Lower bounds from spin-reflection positivity for a nine-site piece of the square lattice in the Hubbard model

The sites, with one orbital each, lie on a square grid:

     1
 2   3   4
     5   6   7   8
         9

The nine nearest-neighbour bonds are 2–3–4, 5–6–7–8, 1–3, 3–5, 4–6 and 6–9. The Hamiltonian is H = −t Σ hᵢⱼ + U Σ nᵢ↑nᵢ↓, where hᵢⱼ = Σσ (c†ᵢσ cⱼσ + h.c.) hops along a bond. Here t = 1 and U = 12, so energies are in units of t.

E(M) is the lowest energy of this finite lattice model with nine electrons and Sᶻ = M, that is, with total spin at least M. We certify these energies and the spin gap.

Bounds are rounded outwards (lower ones down, upper ones up), unless marked ≈. Differences and percentages come from the printed numbers, and errors marked < are rounded up.

Sites 1, 2, 4, 5, 7 and 9 form one sublattice, against three in the other, and we start from half the difference, M = 3/2. Exchange particles and holes for the down spins, with a sign on one sublattice. A state becomes an 84×84 matrix W, indexed by the occupations a of six up electrons and b of six down holes. H acts as L(W) = TW + WT + D∘W, where T is the spinless hopping, ∘ multiplies entries, and D(a, b) = 72 − 12a·b. The cross term is minus a Gram matrix.

Replacing a Hermitian W by |W| can't raise that term and changes no other, so some lowest state has W₀ ⪰ 0 (Lieb). If W ≻ 0 and L(W) ⪰ eW, then E(3/2) tr(W₀W) = tr(W₀L(W)) ≥ e tr(W₀W). This matrix form of Barta's bound needs only 84×84 factorizations for 7,056 amplitudes. The one-electron levels are ±2.470, ±1.529, ±0.749 and 0 (three times). W = 1 has L(W) = 2T, so the lowest six give e ≈ 2×(−4.748) = −9.496. The best determinant found gives −1.47821 and a converged Lanczos vector −1.86719. Errors below are measured from the latter, as shares of the correlation energy between the two, 0.38898.

The matrix exp(−βT) is a projected spin-density-wave state, and multiplying its entries by exp(−gD), a Gutzwiller factor, keeps it positive. With tr W² = 1 and δ = 10⁻⁷ added to the diagonal, the largest e and the Rayleigh quotient bracket E(3/2) (a dash is below −100):

β | g = 0 | g = 0.05 | g = 0.1 | g = 0.2 | g = 0.3
0.07 | [−6.0, −0.98] | [−7.5, −0.6] | [−8.4, −0.3] | [−9.2, −0.1] | [−9.4, 0.0]
0.15 | [−2.79, −1.45] | [−5.4, −1.10] | [−7.1, −0.7] | [−8.8, −0.2] | [−9.3, 0.0]
0.2 | [−6.7, −1.42] | [−4.2, −1.31] | [−6.4, −0.88] | [−8.5, −0.3] | [−9.2, 0.0]
0.4 | [−40, 0.3] | [−5.7, −1.46] | [−3.9, −1.38] | [−7.5, −0.5] | [−8.9, −0.1]
0.7 | [–, 3.9] | [−16, −0.5] | [−3.5, −1.57] | [−6.5, −0.8] | [−8.6, −0.2]
1.5 | [–, 9.1] | [−30, 2.1] | [−8.9, −1.06] | [−5.7, −1.13] | [−8.4, −0.4]

The best lower bound here, at β = 0.15 and g = 0, errs by 237%, and the best upper bound, at β = 0.7 and g = 0.1, by 76%. Lanczos vectors grown from W = 1 needn't be positive, so δ is tuned for their lower bounds.

steps | least eigenvalue of W | δ | E(3/2) ≥ | error | E(3/2) ≤ | error
4 | 0.04 | 0.03 | −3.07 | 309% | −1.509 | 92%
8 | −0.02 | 0.03 | −3.99 | 546% | −1.737 | 33%
12 | −0.02 | 0.1 | −4.87 | 772% | −1.811 | 14%
16 | 0.004 | 0.01 | −3.82 | 502% | −1.851 | 4.2%
24 | 0.001 | 0.001 | −3.01 | 294% | −1.8661 | 0.28%
32 | −10⁻⁴ | 0.001 | −2.94 | 276% | −1.86715 | 0.010%
48 | 4×10⁻⁴ | 3×10⁻⁶ | −1.8772 | 2.6% | −1.86719 | <0.003%

After 117 Lanczos steps, W's eigenvalues begin 0.686, 0.418, 0.219, 0.171 and 0.171. With δ = 10⁻⁹ it proves −1.86720 ≤ E(3/2) ≤ −1.86719, in 0.09 s. Other sectors go the same way.

M | size of W | free electrons | E(M) ≥ | E(M) ≤ | E(M) − E(M − 1)
1/2 | 126 | −9.496 | −1.8672 | −1.8671 | –
3/2 | 84 | −9.496 | −1.8672 | −1.8671 | [−0.0001, 0.0001]
5/2 | 36 | −7.998 | −1.6137 | −1.6136 | [0.2534, 0.2536]
7/2 | 9 | −4.940 | −0.9206 | −0.9205 | [0.6930, 0.6932]
9/2 | 1 | 0.000 | 0.0000 | 0.0000 | [0.9205, 0.9206]

So E(3/2) belongs to a quartet, no state lies more than 0.0001 below it, and the lowest state of higher spin is 0.2534 to 0.2536 above it, against 1.498 for free electrons.